Temple's bound with a proved gap for the cation of [4]dendralene in the Hubbard model

The neutral parent is C₈H₁₀, with the SMILES C=CC(=C)C(=C)C=C. Its eight carbons, numbered in that order, have one π orbital each, and the seven bonds are 1–2–3–4, 5–6, 7–8, 3–5 and 5–7. The Hamiltonian is H = −t Σ hᵢⱼ + U Σ nᵢ↑nᵢ↓, where hᵢⱼ = Σσ (c†ᵢσ cⱼσ + h.c.) hops along a bond. Here t = 1 and U = 0.75, so energies are in units of t.

With seven π electrons and total spin 1/2, this finite lattice model has 2,352 multiplets, with energies E₀ ≤ E₁ ≤ …. We bound E₀ from both sides, using only products of the Hamiltonian with vectors.

Bounds are rounded outwards: lower ones (including Temple's ρ) down, and upper ones (the mean energies) up. Differences and percentages come from the printed numbers.

Temple's inequality says that a state with mean energy m and variance σ² gives E₀ ≥ m − σ²/(ρ − m), provided that m < ρ ≤ E₁. It follows from ⟨(H − E₀)(H − ρ)⟩ ≥ 0. A Ritz value for E₁ is an upper bound, so it can't serve as ρ. But the repulsion is positive, so no level Eⱼ falls as U grows, and at U = 0 all are known. The Hückel levels are ±2.0953, ±1.3557, ±0.7376 and ±0.4773. Listing their occupations from the lowest up, the free doublets begin:

level | occupations | energy
E₀ | 2221 | −8.8545
E₁ | 2212 | −8.5942
E₂ | 2122 | −7.9761
E₃ | 22201 | −7.8999
E₄–E₆ | 222001, 22111 | −7.6396
E₇–E₉ | 221101, 22021 | −7.3793

The free E₁ gives ρ = −8.595, but at U = 0.75 the best trial state has m = −7.8196302, which is above it. So start from E₇ ≥ −7.380 and raise U in steps, with the start and the steps planned from the numerical low spectrum up to the final U. Eⱼ ≥ x means that at most j levels lie below x, so finding i of them in a window under x leaves at most j − i below the window, there and at all larger U. Residuals verify each value to 10⁻⁴ (0.02 s in all, without the planning).

U | known | eigenvalues found below that | conclusion
0.1 | E₇ ≥ −7.380 | −7.4579, −7.4886, −7.4943 | E₄ ≥ −7.495
0.25 | E₄ ≥ −7.495 | −7.5386, −7.6135 | E₂ ≥ −7.614
0.7 | E₂ ≥ −7.614 | −7.6238 | E₁ ≥ −7.624

So ρ = −7.624 is valid at U = 0.75, whereas such a chain from E₂ or E₄ is estimated to end near −8.02 or −7.82. The trial states are Lanczos vectors grown from the free ground doublet, which has Σ⟨nᵢ↑nᵢ↓⟩ = 2×0.194 + 2×0.237 + 2×0.216 + 2×0.103 = 1.500, and so m ≈ −8.8545 + 0.75×1.500. The tridiagonal matrix begins with −7.73, −2.90, −1.81, −0.41, 0.94 on its diagonal and 0.61, 1.84, 2.75, 3.67 beside it. Lehmann's bound is Temple's for the vector of the same Krylov space that makes it highest. Widths are shares of the 0.0906 that m gains in all.

Lanczos steps | m ≥ E₀ | σ² | ρ − m | Temple | width | Lehmann | width
0 | −7.729 | 0.377 | 0.105 | −11.4 | 4052% | −11.4 | 4052%
1 | −7.806 | 0.0523 | 0.182 | −8.10 | 325% | −8.06 | 280%
2 | −7.816 | 0.0139 | 0.192 | −7.889 | 81% | −7.872 | 62%
3 | −7.8183 | 0.00519 | 0.1943 | −7.846 | 31% | −7.837 | 21%
4 | −7.81917 | 0.00161 | 0.19517 | −7.8275 | 9.2% | −7.8248 | 6.2%
6 | −7.81953 | 0.000369 | 0.19553 | −7.8215 | 2.2% | −7.8206 | 1.2%
8 | −7.81962 | 0.000043 | 0.19562 | −7.81984 | 0.24% | −7.81977 | 0.17%
10 | −7.8196302 | 0.00000583 | 0.1956302 | −7.819661 | 0.034% | −7.819649 | 0.021%

Taking E₀ ≈ −7.8196302, after one step the upper bound is off by 0.014 and Temple's by 0.28. The inequality allows the admixed states to sit at ρ, 0.196 above E₀, while their typical excitation energy σ²/(m − E₀) is 0.0523/0.014 ≈ 3.7. The numerical E₁ ≈ −7.561 in place of ρ would narrow Temple's last bracket by a factor of 1.32. Temple's last bound is −7.819661, and Lehmann's best gives −7.819649 ≤ E₀ ≤ −7.8196302. This doublet is nondegenerate, with the next at least 0.1956302 higher.